Temple and Schur bounds for Fe₄ as a sulfide-bridged chain

All 4 sites are Fe²⁺ (s = 2). H = Σ J Sᵢ·Sⱼ over 3 bonds (model values, cm⁻¹):
J = 80 on 2–3
J = 60 on 1–2
J = 40 on 3–4
Bound E(S), the lowest energy of total spin S, and find the ground state's spin.

Bounds are rounded outwards (lower ones down, upper ones up), and the squared elements w and the terms of Schur's sum are rounded up. Errors and differences come from the printed numbers.

With S(…) summing spins, H is H₀ = 60 S(1,3)·S₂ plus V = 20 S₂·S₃ + 40 S₃·S₄. If S(1,3) and S(1,2,3) have spins a and b, H₀ has Kambe's levels ε = −30 a(a+1) + 30 b(b+1) − 180. Piece by piece,
  20 S₃·S(2,4) ≥ −20×2×(4 + 1) = −200
  20 S₃·S₄ ≥ −20×2×(2 + 1) = −120
Pairs in several pieces get their full J: 2×20 = 40 on 3–4. So V ≥ −200 − 120 = −320.

By Weyl, a sector's nth level is at least its nth ε − 320; ρ is this bound for n = 2. Its first Kambe state has ⟨H⟩ = η ≥ E, where each bond of V adds J × projection factors × the dot product of the groups it joins. V's squared elements w to other states follow from 6j symbols, and only nonzero ones are listed. Temple gives E ≥ η − Σw/(ρ − η) if η < ρ. The Schur complement gives E ≥ L if L < ρ and Σ w/(ε − 320 − L) ≤ η − L.

S = 0, 5 multiplets: (a, b) = (4, 2) at ε = −600, (3, 2) at −360, (2, 2) at −180, (1, 2) at −60, …
  η = −600 + 20×(1/2)×(−10) + 40×(5/6)×(−6) = −900, and ρ = −680.
  To (3, 2) at −360: w = (20 − 40)²×9/7 < 514.3
  Temple: E ≥ −900 − 514.3/220 ≥ −902.34.
  Schur: L = −902.32 works, as 514.3/222.32 ≤ 2.314 ≤ 2.32.

S = 1, 12 multiplets: (a, b) = (4, 2) at ε = −600, (3, 1) at −480, (4, 3) at −420, (3, 2) at −360, …
  η = −600 + 20×(1/2)×(−10) + 40×(5/6)×(−5) = −2600/3, between −866.6667 and −866.6666, and ρ = −800.
  To (3, 1) at −480: w = 40²×81/70 < 1851.5
  To (4, 3) at −420: w = 40²×5/9 < 888.89
  To (3, 2) at −360: w = (6×20 − 5×40)²×1/28 < 228.58
  To (3, 3) at −180: w = 40²×1/105 < 15.239
  Temple: E ≥ −866.6667 − 2984.209/66.6666 ≥ −911.43.
  Schur: L = −893.4 works, as 1851.5/93.4 + 888.89/153.4 + 228.58/213.4 + 15.239/393.4 ≤ 19.8234 + 5.7946 + 1.0712 + 0.0388 = 26.728 ≤ 26.7333.

S = 2, 16 multiplets: (a, b) = (4, 2) at ε = −600, (3, 1) at −480, (4, 3) at −420, (2, 0) at −360, …
  η = −600 + 20×(1/2)×(−10) + 40×(5/6)×(−3) = −800, and ρ = −800.
  To (3, 1) at −480: w = 40²×27/10 = 4320
  To (4, 3) at −420: w = 40²×10/7 < 2286
  To (3, 3) at −180: w = 40²×6/245 < 39.19
  Temple fails, as η ≥ ρ.
  Schur: L = −874.81 works, as 4320/74.81 + 2286/134.81 + 39.19/374.81 ≤ 57.747 + 16.958 + 0.105 = 74.81 ≤ 74.81.

S = 3, 17 multiplets: (a, b) = (4, 2) at ε = −600, (3, 1) at −480, (4, 3) at −420, (3, 2) at −360, …
  η = −600 + 20×(1/2)×(−10) + 0 = −700, and ρ = −800.
  To (3, 1) at −480: w = 40²×108/35 < 4937.2
  To (4, 3) at −420: w = 40²×15/7 < 3428.6
  To (3, 2) at −360: w = 20²×9/7 < 514.29
  To (3, 3) at −180: w = 40²×9/245 < 58.776
  Temple fails, as η ≥ ρ.
  Schur: L = −845.18 works, as 4937.2/45.18 + 3428.6/105.18 + 514.29/165.18 + 58.776/345.18 ≤ 109.2785 + 32.5975 + 3.1136 + 0.1703 = 145.1599 ≤ 145.18.

Diagonalization certifies −901.43331 ≤ E(0) ≤ −901.43330. Errors from that upper end, relative to η − E ≈ −900 + 901.4333 = 1.4333, with Schur and Ritz keeping the lowest Kambe states exactly:
  Weyl: ≥ −920 (1295%)
  Temple: ≥ −902.34 (63%)
  1 state: ≥ −902.32 (62%), ≤ −900 (100%)
  2 states: ≥ −901.4393 (0.42%), ≤ −901.422 (0.79%)
  3 states: ≥ −901.43334 (<0.01%), ≤ −901.43324 (<0.01%)
Second-order perturbation theory, −900 − 514.3/240 ≈ −902.14, is too low by 49% of η − E.

For other spins Weyl gives E(4) ≥ −920 from (4, 2), E(5) ≥ −740 from (4, 3), E(6) ≥ −500 from (4, 4), and no less for the rest. Schur improves that to E(4) ≥ −760.07. So S = 0 is lowest, by between −893.4 + 901.4333 = 8.0333 and −866.6666 + 901.43331 = 34.76671 cm⁻¹.